A sum of squares for a compass model on a ring of eight sites

Each site has a spin ½ with Pauli matrices X, Y, Z, and a string is a product of these. Enclose the lowest eigenvalue E₀ of
  (a) H = X₁X₂ + 4Z₁Z₈ + 2Z₂Z₃ + 2X₃X₄ + 2Z₄Z₅ + X₅X₆ + 4Z₆Z₇ + 2X₇X₈
  (b) H = Y₁Y₂ + X₁X₈ + Z₂Z₃ + X₃X₄ + Z₄Z₅ + Y₅Y₆ + X₆X₇ + Z₇Z₈

Bounds are rounded outwards (lower ones down, upper ones up). Unless stated otherwise, percentages come from the rounded numbers as printed.

(a) Giving each term its own lowest eigenvalue, E₀ ≥ −18. The aim is to write the energy as a constant plus squares A†A, whose means cannot be negative. H is unchanged by the site permutation (1 6)(2 5)(3 4)(7 8). Average the ground state over the group that this generates, and write ≃ between operators that then have equal means. Then H ≃ 2X₁X₂ + 8Z₁Z₈ + 4Z₂Z₃ + 2X₃X₄ + 2X₇X₈. In A†A, two strings with real coefficients leave a cross term only if they commute, and a relative factor i reverses that. Take
  A₁ = 5 + 2X₅X₆ + 4Z₆Z₇ + iZ₁X₇Y₈
    A₁†A₁ = 46 + 20X₅X₆ + 40Z₆Z₇ − 8Z₁Z₆Y₇Y₈ ≃ 46 + 20X₁X₂ + 40Z₁Z₈ − 8Z₁Z₆Y₇Y₈
  A₂ = 2 + X₃X₄ + 2Z₄Z₅
    A₂² = 9 + 4X₃X₄ + 8Z₄Z₅ ≃ 9 + 4X₃X₄ + 8Z₂Z₃
  A₃ = 4 + 2Z₁Z₈ + Z₆Z₇ + 3X₇X₈ − 2iZ₆Y₇X₈
    A₃†A₃ = 34 + 16Z₁Z₈ + 20Z₆Z₇ + 20X₇X₈ + 4Z₁Z₆Z₇Z₈ + 8Z₁Z₆Y₇Y₈ ≃ 34 + 36Z₁Z₈ + 20X₇X₈ + 4Z₁Z₆Z₇Z₈ + 8Z₁Z₆Y₇Y₈
Let W = A₁†A₁ + 5A₂² + A₃†A₃, and compare it with the energy term by term:
operator | coefficient in W | in 10H
X₁X₂ | 20 | 20
Z₁Z₈ | 40 + 36 = 76 | 80
Z₂Z₃ | 5·8 = 40 | 40
X₃X₄ | 5·4 = 20 | 20
X₇X₈ | 20 | 20
Z₁Z₆Y₇Y₈ | −8 + 8 = 0 | 0
Z₁Z₆Z₇Z₈ | 4 | 0
1 | 46 + 5·9 + 34 = 125 | 0
So 10H ≃ W − 125 + 4Z₁Z₈ − 4Z₁Z₆Z₇Z₈. As ⟨W⟩ ≥ 0 and no string's mean exceeds 1 in size, E₀ ≥ (−125 − 4 − 4)/10 = −133/10 = −13.3.

For an upper bound, start from the uniform mixture with Z₂Z₃ = Z₄Z₅ = Z₆Z₇ = Z₁Z₈ = −1. With c = cos θ and s = sin θ, U = exp(iθG/2) has U†PU = cP + i·sPG if P anticommutes with G. Apply U in turn for
  G = Z₂Y₃X₄, c₁ = 15/17, s₁ = −8/17
  G = Z₁X₇Y₈, c₂ = 24/25, s₂ = −7/25
Only products of the fixed strings have nonzero means in the starting state, so ⟨X₁X₂⟩ = ⟨X₅X₆⟩ = 0, ⟨Z₁Z₈⟩ = ⟨Z₆Z₇⟩ = −c₂ = −24/25, ⟨Z₂Z₃⟩ = ⟨Z₄Z₅⟩ = −c₁ = −15/17, ⟨X₃X₄⟩ = s₁ = −8/17, ⟨X₇X₈⟩ = s₂ = −7/25. This gives ⟨H⟩ = 4·(−24/25) + 2·(−15/17) + 2·(−8/17) + 2·(−15/17) + 4·(−24/25) + 2·(−7/25) = −5402/425 ≤ −12.7105.

Hence −13.3 ≤ E₀ ≤ −12.7105, a gap of 4.6% of the trial energy's depth below the spectrum's mean (at 0). Numerically (uncertified) E₀ ≈ −12.9467, so the lower bound has 60% of the slack. Of the unrounded lower bound's slack in the ground state, in shares rounded to add up, the squares in turn hold 55%, 26%, 7%, and the leftover terms 12%.

(b) Term by term, E₀ ≥ −8. Average as before. Then H ≃ 2Y₁Y₂ + 2X₁X₈ + 2Z₂Z₃ + X₃X₄ + Z₇Z₈. Take
  A₁ = 8 + 7Z₂Z₃ + 5X₃X₄ − iY₁X₂Z₃ + iZ₄X₅Y₆ + 3iZ₁Y₂X₈ + 2iX₁Z₇Y₈
    A₁†A₁ = 153 + 112Z₂Z₃ + 80X₃X₄ + 14Y₁Y₂ + 42Z₁X₂Z₃X₈ − 10Y₁X₂Y₃X₄ + 10X₃Y₄X₅Y₆ − 2Y₁X₂Z₃Z₄X₅Y₆ + 6X₁Z₂Z₃X₈ + 6Z₁Y₂Z₄X₅Y₆X₈ + 4X₁Z₄X₅Y₆Z₇Y₈ − 12Y₁Y₂Z₇Z₈ ≃ 153 + 112Z₂Z₃ + 80X₃X₄ + 14Y₁Y₂ + 42Z₁X₂Z₃X₈ − 2Y₁X₂Z₃Z₄X₅Y₆ + 6X₁Z₂Z₃X₈ + 6Y₁X₂Z₃Y₅Z₆X₇ + 4Y₁X₂Z₃X₆Y₇Z₈ − 12Y₁Y₂Z₇Z₈
  A₂ = 11 + 6Y₁Y₂ + 7X₁X₈ + 3Z₇Z₈ + 3iY₁X₂Z₃ − iY₅Z₆X₇ + iZ₁Y₂X₈
    A₂†A₂ = 226 + 146Y₁Y₂ + 142X₁X₈ + 66Z₇Z₈ + 36Y₁Y₂Z₇Z₈ + 36Z₂Z₃ − 42Z₁X₂Z₃X₈ + 6Y₅Z₆Y₇Z₈ − 6Z₁Y₂Z₇Y₈ − 6Y₁X₂Z₃Y₅Z₆X₇ − 6X₁Z₂Z₃X₈ − 2Z₁Y₂Y₅Z₆X₇X₈ ≃ 226 + 146Y₁Y₂ + 142X₁X₈ + 66Z₇Z₈ + 36Y₁Y₂Z₇Z₈ + 36Z₂Z₃ − 42Z₁X₂Z₃X₈ − 6Y₁X₂Z₃Y₅Z₆X₇ − 6X₁Z₂Z₃X₈ − 2Z₁Y₂Y₅Z₆X₇X₈
  A₃ = 3Y₅Y₆ − 4Z₇Z₈ + iY₁X₂Z₃ + iZ₄X₅Y₆ − 2iX₁Z₇Y₈
    A₃†A₃ = 31 − 24Y₅Y₆Z₇Z₈ + 6Z₄Z₅ + 16X₁X₈ + 2Y₁X₂Z₃Z₄X₅Y₆ − 4X₁Z₄X₅Y₆Z₇Y₈ ≃ 31 − 24Y₁Y₂Z₇Z₈ + 6Z₂Z₃ + 16X₁X₈ + 2Y₁X₂Z₃Z₄X₅Y₆ − 4Y₁X₂Z₃X₆Y₇Z₈
Let W = A₁†A₁ + A₂†A₂ + A₃†A₃:
operator | in W | in 80H
Y₁Y₂ | 14 + 146 = 160 | 160
X₁X₈ | 142 + 16 = 158 | 160
Z₂Z₃ | 112 + 36 + 6 = 154 | 160
X₃X₄ | 80 | 80
Z₇Z₈ | 66 | 80
Z₁X₂Z₃X₈ | 42 − 42 = 0 | 0
Y₁X₂Z₃Z₄X₅Y₆ | −2 + 2 = 0 | 0
X₁Z₂Z₃X₈ | 6 − 6 = 0 | 0
Y₁X₂Z₃Y₅Z₆X₇ | 6 − 6 = 0 | 0
Y₁X₂Z₃X₆Y₇Z₈ | 4 − 4 = 0 | 0
Y₁Y₂Z₇Z₈ | −12 + 36 − 24 = 0 | 0
Z₁Y₂Y₅Z₆X₇X₈ | −2 | 0
1 | 153 + 226 + 31 = 410 | 0
So 80H ≃ W − 410 + 2X₁X₈ + 6Z₂Z₃ + 14Z₇Z₈ + 2Z₁Y₂Y₅Z₆X₇X₈. Thus E₀ ≥ (−410 − 2 − 6 − 14 − 2)/80 = −5.425.

For an upper bound, take these blocks side by side (unnormalized, with Z = 1 on ↑):
  |↑↑⟩ − 4i|↑↓⟩ + i|↓↑⟩ − 4|↓↓⟩ on sites 1 and 8, with ⟨Y₁⟩ = ⟨Z₈⟩ = −15/17, ⟨X₁X₈⟩ = −8/17
  3|↑↑⟩ + 5|↑↓⟩ + 5i|↓↑⟩ + 3i|↓↓⟩ on sites 2 and 3, with ⟨Y₂⟩ = ⟨X₃⟩ = 15/17, ⟨Z₂Z₃⟩ = −8/17
  3|↑↑⟩ + 5i|↑↓⟩ − 5|↓↑⟩ − 3i|↓↓⟩ on sites 4 and 5, with ⟨X₄⟩ = −15/17, ⟨Y₅⟩ = 15/17, ⟨Z₄Z₅⟩ = −8/17
  4|↑↑⟩ + i|↑↓⟩ − 4i|↓↑⟩ − |↓↓⟩ on sites 6 and 7, with ⟨Y₆⟩ = −15/17, ⟨Z₇⟩ = 15/17, ⟨X₆X₇⟩ = −8/17
A term's mean is the product of its parts' means in the blocks. This gives ⟨H⟩ = (−15/17)·(15/17) − 8/17 − 8/17 + (15/17)·(−15/17) − 8/17 + (15/17)·(−15/17) − 8/17 + (15/17)·(−15/17) = −1444/289 ≤ −4.9965.

Hence −5.425 ≤ E₀ ≤ −4.9965, a gap of 8.6% of the trial energy's depth below the spectrum's mean (at 0). Numerically E₀ ≈ −5.2263, so the upper bound has 54% of the slack. The squares hold 20%, 6%, 15%, and the leftover terms 59%.